Rydberg blockade on a king's graph with vacancies (8 atoms), at detuning Δ = 4

8 atoms sit on a square grid of spacing 1 (dots are empty):
  1  .  2  3
  .  4  5  .
  6  7  .  8
A radius of 1.6 blockades 11 pairs: 1–4, 2–3, 2–4, 2–5, 3–5, 4–5, 4–6, 4–7, 5–7, 5–8, 6–7. No such pair may be doubly excited. In units of half the Rabi frequency, H = −Σ σˣᵢ − Δk on the allowed configurations, where k counts excited atoms and Δ = 4. Bound the lowest energy E₀.

Bounds, including those on Hψ/ψ, ⟨k⟩ and the cliques' levels, are rounded outwards (lower ones down, upper ones up). Widths come from the printed bounds.

Keeping the blockade only inside the cliques {1}, {2,3,5}, {4,6,7}, {8} enlarges the space, which can only lower the energy. Each clique is then a superatom whose drive grows as √size, with lowest level −(4 + √(16 + 4×3))/2 > −4.646 and −(4 + √(16 + 4×1))/2 > −4.237, so E₀ ≥ −2×4.646 − 2×4.237 = −17.766.

Off-diagonal elements are ≤ 0, so E₀ ≥ min Hψ/ψ for any ψ > 0 (Barta). The N(k) configurations with k excitations leave at most F(k) atoms free to be excited. Take ψ = 2.2ᵏ. Then Hψ/ψ (last column) is lowest for an excited set that leaves the most free:
k | N | such a set | its free atoms | F | −k/2.2 − 4k − 2.2F ≥
0 | 1 | {} | {1…8} | 8 | −17.6
1 | 8 | {1} | {2,3,5,6,7,8} | 6 | −17.66
2 | 17 | {1,6} | {2,3,5,8} | 4 | −17.71
3 | 14 | {1,2,8} | {6,7} | 2 | −17.77
4 | 4 | {1,2,6,8} | {} | 0 | −17.82
So this ψ gives E₀ ≥ −17.82. From above, ψ = 3.6ᵏ weights the rows by N×12.96ᵏ ≈ 1, 104, 2855, 30,475, 112,844. The unrounded weights give ⟨k⟩ ≥ 3.750, so E₀ ≤ −(4 + 2/3.6)⟨k⟩ ≤ −17.08.

Now let ψ be any function of k. Barta gives E₀ ≥ −17.8 if every ratio r(k) = ψ(k+1)/ψ(k) has F(k)r(k) ≤ 17.8 − 4k − k/r(k−1). Rounding each down:
  r(0) = 17.8/8 → 2.225
  r(1) = (17.8 − 4 − 1/2.225)/6 → 2.225
  r(2) = (17.8 − 8 − 2/2.225)/4 → 2.225
  r(3) = (17.8 − 12 − 3/2.225)/2 → 2.225
and finally 17.8 − 16 − 4/2.225 ≈ 0.0022 ≥ 0. This is a tridiagonal eigenproblem with squared off-diagonals (k+1)F(k) = 8, 12, 12, 8. Rayleigh's upper bound replaces F(k) by its mean (k+1)N(k+1)/N(k), giving 8, 2²×17/8 ≈ 8.50, 3²×14/17 ≈ 7.41, 4²×4/14 ≈ 4.57.

Or each excited atom brings its own factor:
atoms | neighbours | factor | true occupation ≈
1, 8 | 1: {4} | 4.03 | 0.95
3, 6 | 3: {2,5} | 2.22 | 0.46
2, 7 | 2: {3,4,5} | 2.22 | 0.45
4, 5 | 4: {1,2,5,6,7} | 0.21 | 0.0001
Of the 44 configurations, none is worse than the first of these three:
  {1,5,6} excited, none free: −12 − 1/4.03 − 1/0.21 − 1/2.22 ≥ −17.461
  {1,3,6,8} excited, none free: −16 − 2/4.03 − 2/2.22 ≥ −17.398
  {1,2,6,8} excited, none free: −16 − 2/4.03 − 2/2.22 ≥ −17.398
So E₀ ≥ −17.461, against −17.82 with one factor.

Barta's and Rayleigh's bounds, each optimized separately, with parameters counted after symmetry and widths relative to the 1.3722 that driving provably gains below −16:
  ψ(k), from the two tridiagonal eigenvalues (4 parameters): [−17.7980, −17.0868], 52%
  a factor per excited atom (4 parameters): [−17.3947, −17.3721], 1.6%
  × a function of k (7 parameters): [−17.3773, −17.3721], 0.38%
  × a factor per free atom (9 parameters): [−17.37319, −17.37220], 0.072%
  × pair factors at distance 2 in the blockade graph (15 parameters): [−17.37236, −17.37220], 0.012%
  eigenvector (all 44 configurations): [−17.37221, −17.37220]

Eigenvectors also give E₀ ≥ −16.4485 at Δ = 3.75 and −18.3031 at 4.25. By concavity in Δ, the ground state's ⟨k⟩ lies between 4(17.3722 − 16.4485) = 3.6948 and 4(18.3031 − 17.3722) = 3.7236. So a measurement finds one of the 4 maximum independent sets with probability ≥ ⟨k⟩ − 3 ≥ 0.6948 (numerically 0.74).